Temple's bound with a proved gap for a 15-site piece of the square lattice in the Hubbard model

The sites, with one orbital each, lie on a square grid:

 1   2   3   4   5
 6   7   8   9  10
11  12  13  14  15

The 22 nearest-neighbour bonds are 1–2–3–4–5, 6–7–8–9–10, 11–12–13–14–15, 1–6, 2–7, 3–8, 4–9, 5–10, 6–11, 7–12, 8–13, 9–14 and 10–15. The Hamiltonian is H = −Σ tᵢⱼhᵢⱼ + U Σ nᵢ↑nᵢ↓, where hᵢⱼ = Σσ (c†ᵢσ cⱼσ + h.c.) hops along a bond. The hopping tᵢⱼ is 0.5 on 7–8 and 8–9, and 1 on the other bonds, with U = 4.

With four electrons and total spin 1, this finite lattice model has 5,460 multiplets, with energies E₀ ≤ E₁ ≤ …. We bound E₀ from both sides, using only products of the Hamiltonian with vectors.

Bounds are rounded outwards: lower ones (including Temple's ρ) down, and upper ones (the mean energies) up. Differences and percentages come from the printed numbers.

Temple's inequality says that a state with mean energy m and variance σ² gives E₀ ≥ m − σ²/(ρ − m), provided that m < ρ ≤ E₁. It follows from ⟨(H − E₀)(H − ρ)⟩ ≥ 0. A Ritz value for E₁ is an upper bound, so it can't serve as ρ. But the repulsion is positive, so no level Eⱼ falls as U grows, and at U = 0 all are known. The one-electron levels are ±2.9021, ±2.4142, ±1.7321, ±1.4415, ±1, ±0.4142 and 0 (three times). Listing their occupations from the lowest up, the free triplets begin:

level | occupations | energy
E₀ | 211 | −9.9505
E₁ | 2101 | −9.6599
E₂ | 121 | −9.4626
E₃ | 21001 | −9.2184
E₄ | 1201 | −9.1720
E₅ | 2011 | −8.9778

The free E₁ gives ρ = −9.660, but at U = 4 the best trial state has m = −9.4473834, which is above it. So start from E₃ ≥ −9.219 and raise U in steps, with the start and the steps planned from the numerical low spectrum up to the final U. Eⱼ ≥ x means that at most j levels lie below x, so finding i of them in a window under x leaves at most j − i below the window, there and at all larger U. Residuals verify each value to 10⁻⁴ (0.07 s in all, without the planning).

U | known | eigenvalues found below that | conclusion
1.65 | E₃ ≥ −9.219 | −9.2255 | E₂ ≥ −9.226
3.2 | E₂ ≥ −9.226 | −9.2341 | E₁ ≥ −9.235

So ρ = −9.235 is valid at U = 4, whereas such a chain from E₂ is estimated to end near −9.47. The trial states are Lanczos vectors grown from the free ground triplet, which has Σ⟨nᵢ↑nᵢ↓⟩ = 4×0.00400 + 4×0.01933 + 2×0.02222 + 2×0.00937 + 2×0.02343 + 0.00976 = 0.21312, and so m ≈ −9.9505 + 4×0.21312. The tridiagonal matrix begins with −9.10, −0.36, −2.79, −2.58, −1.56 on its diagonal and 1.64, 2.59, 3.00, 3.44 beside it. Lehmann's bound is Temple's for the vector of the same Krylov space that makes it highest. Widths are shares of the 0.350 that m gains in all.

Lanczos steps | m ≥ E₀ | σ² | ρ − m | Temple | width | Lehmann | width
0 | −9.097 | 2.68 | −0.138 | no bound | – | no bound | –
1 | −9.395 | 0.2136 | 0.160 | −10.73 | 381% | −10.65 | 359%
2 | −9.430 | 0.0542 | 0.195 | −9.71 | 80% | −9.65 | 63%
3 | −9.441 | 0.0222 | 0.206 | −9.55 | 31% | −9.512 | 20%
4 | −9.4449 | 0.00849 | 0.2099 | −9.486 | 12% | −9.470 | 7.2%
6 | −9.4471 | 0.00134 | 0.2121 | −9.4535 | 1.8% | −9.4510 | 1.1%
8 | −9.44735 | 0.000169 | 0.21235 | −9.44815 | 0.23% | −9.44785 | 0.14%
10 | −9.447378 | 0.000024 | 0.212378 | −9.44750 | 0.035% | −9.447448 | 0.020%
12 | −9.4473834 | 0.0000042 | 0.2123834 | −9.447404 | 0.0059% | −9.447396 | 0.0036%

Taking E₀ ≈ −9.4473834, after two steps the upper bound is off by 0.017 and Temple's by 0.26. The inequality allows the admixed states to sit at ρ, 0.212 above E₀, while their typical excitation energy σ²/(m − E₀) is 0.0542/0.017 ≈ 3.2. The numerical E₁ ≈ −9.175 in place of ρ would narrow Temple's last bracket by a factor of 1.28. Temple's last bound is −9.447404, and Lehmann's best gives −9.447396 ≤ E₀ ≤ −9.4473834. This triplet is nondegenerate, with the next at least 0.2123834 higher.